Young-diagram inequalities for the SU(4) zigzag ladder with unequal legs

For each n ∈ ℤ, the sites aₙ and bₙ have four states (colours), P swaps two sites, and

H = Σₙ [4 [P(aₙ, bₙ) + P(bₙ, aₙ₊₁)] + 8 P(aₙ, aₙ₊₁) + 3 P(bₙ, bₙ₊₁)].

Bound the ground-state energy per cell, e, in exact rationals.

Bounds and percentage ranges are rounded outwards (lower ends down, upper ends up), but values after ≈ are rounded to the nearest. The gap and percentages come from the printed bounds.

Averaged over n, let x = ⟨P(aₙ, bₙ) + P(bₙ, aₙ₊₁)⟩/2, y = ⟨P(aₙ, aₙ₊₁)⟩ and z = ⟨P(bₙ, bₙ₊₁)⟩, so that e = 8x + 8y + 3z. A block here is two groups of sites, with one coupling inside each and one between them. The sum P(A) of all swaps in a group equals Σ(column − row) over the boxes of its Young diagram, which has at most four rows and is written by row lengths. The swaps across are P(A; B) = P(A ∪ B) − P(A) − P(B), and α⊗β → γ gives the diagrams of A, B and A ∪ B. A block's lowest level, averaged over its images under the lattice's symmetries, is a linear inequality on the means, and a linear program combines these.

Single bonds give x ≥ −1, y ≥ −1 and z ≥ −1, so e ≥ −8 − 8 − 3 = −19. Such blocks of three or four gain nothing in x, y and z alone.

Blocks of five sites:
- P(a₁, b₁, b₂, a₃; a₂) is least for [211]⊗[1] → [2111], at −5 + 2 = −3, so x + y ≥ −3/2 (the last optimum had −2).
- P(b₁, a₂, a₃, b₃; b₂) is least for [211]⊗[1] → [2111], at −5 + 2 = −3, so x + z ≥ −3/2 (was −2).
Then e = 5(x + y) + 3(x + z) + 3y ≥ −15/2 − 9/2 − 3 = −15. An optimal point is x = −1/2, y = −1, z = −1. Such blocks of six gain nothing in x, y and z alone.

Bring in the uncoupled p = ⟨P(aₙ, bₙ₊₁) + P(bₙ, aₙ₊₂)⟩/2, which must cancel in the end:
- P(a₁, b₁, a₃, b₃; a₂, b₂) is least for [211]⊗[2] → [2211], at −5 + 2 − 1 = −4, tied with [22]⊗[11] → [2211], [22]⊗[2] → [222] and [31]⊗[11] → [3111], so x + y + z + p ≥ −2.
- 2P(a₁, b₂; a₂) − P(a₁, b₂) is least for [11]⊗[1] → [111], at 2(−3 + 1) − (−1) = −3, tied with [2]⊗[1] → [21], so 2x + 2y − p ≥ −3.
- 2P(a₁, b₂; b₁) − P(a₁, b₂) is least for [11]⊗[1] → [111], at 2(−3 + 1) − (−1) = −3, tied with [2]⊗[1] → [21], so 2x + 2z − p ≥ −3.
Then e = (8/3)(x + y + z + p) + (5/2)(2x + 2y − p) + (1/6)(2x + 2z − p) + (1/3)y ≥ −16/3 − 15/2 − 1/2 − 1/3 = −41/3 ≈ −13.6667. An optimal point is x = −1/3, y = −1, z = −1, p = 1/3.

Bring in the uncoupled q = ⟨P(aₙ, aₙ₊₂)⟩ and r = ⟨P(bₙ, bₙ₊₂)⟩, which must cancel in the end:
- 2P(b₁, a₂, b₂, a₃; a₁, b₃) + 3P(b₁, a₂, b₂, a₃) is least for [1111]⊗[11] → [2211], at 2(−5 + 6 + 1) + 3×(−6) = −14, tied with [1111]⊗[2] → [3111] and [211]⊗[2] → [2211], so 13x + 5y + 5z + 7p + 2q + 2r ≥ −14.
- 2P(a₁, a₃; a₂) − P(a₁, a₃) is least for [11]⊗[1] → [111], at 2(−3 + 1) − (−1) = −3, tied with [2]⊗[1] → [21], so 4y − q ≥ −3.
- 2P(b₁, b₃; b₂) − P(b₁, b₃) is least for [11]⊗[1] → [111], at 2(−3 + 1) − (−1) = −3, tied with [2]⊗[1] → [21], so 4z − r ≥ −3.
Then e = (23/12)(x + y + z + p) + (1/12)(13x + 5y + 5z + 7p + 2q + 2r) + (5/2)(2x + 2y − p) + (1/6)(4y − q) + (1/6)(4z − r) ≥ −23/6 − 7/6 − 15/2 − 1/2 − 1/2 = −27/2 = −13.5. An optimal point is x = −3/4, y = −3/4, z = −1/2, p = 0, q = 0, r = 1.

All two-group blocks of up to six among seven consecutive sites (ordered a₁, b₁, a₂, …), with 9 unknowns, give e ≥ −2189/163 ≈ −13.4294 from 7 inequalities, a separate certificate that is not printed. The uncoupled p, q and r were picked with hindsight, by trying subsets of the means in this program's certificate.

From above, take products of antisymmetrized blocks. A swap is −1 inside one, and between blocks its mean is the chance of equal colours. Periods of 1, 2, 3 and 4 cells were searched.
- Single sites, repeated every two cells: give colour 1 to a₁, colour 2 to b₁, colour 3 to a₂ and colour 4 to b₂. Then x = 0, y = 0 and z = 0, so e ≤ 0.
- Pairs, repeated every four cells: antisymmetrize a₁a₂ in colours {1, 2}, b₁b₂ in colours {3, 4}, a₃a₄ in colours {3, 4} and b₃b₄ in colours {1, 2}. Then x = (6×0 + 2×1/2)/8 = 1/8, y = (−2×1 + 2×0)/4 = −1/2 and z = (−2×1 + 2×0)/4 = −1/2, so e ≤ −9/2 = −4.5.
- Up to four sites, repeated every two cells: antisymmetrize a₁b₁a₂b₂ in a singlet. Then x = (−3×1 + 1/4)/4 = −11/16, y = (−1 + 1/4)/2 = −3/8 and z = (−1 + 1/4)/2 = −3/8, so e ≤ −77/8 = −9.625.

Numerically, weighted clusters of 8 sites certify e ≥ −12.346 (2 s), and a matrix-product state of bond dimension 32 certifies e ≤ −10.92199 (3 s). The gap between the rational bounds −2189/163 (from all two-group blocks) and −77/8 is 3.80, about 24% of the best upper bound's depth below the infinite-temperature energy of 4.75. By the numerical bounds, the rational lower bound's own error is 28 to 66% of that gap.

The matrix-product state has x = −0.763, y = −0.472, z = −0.347, p = 0.172, q = 0.389 and r = 0.389 (uncertified).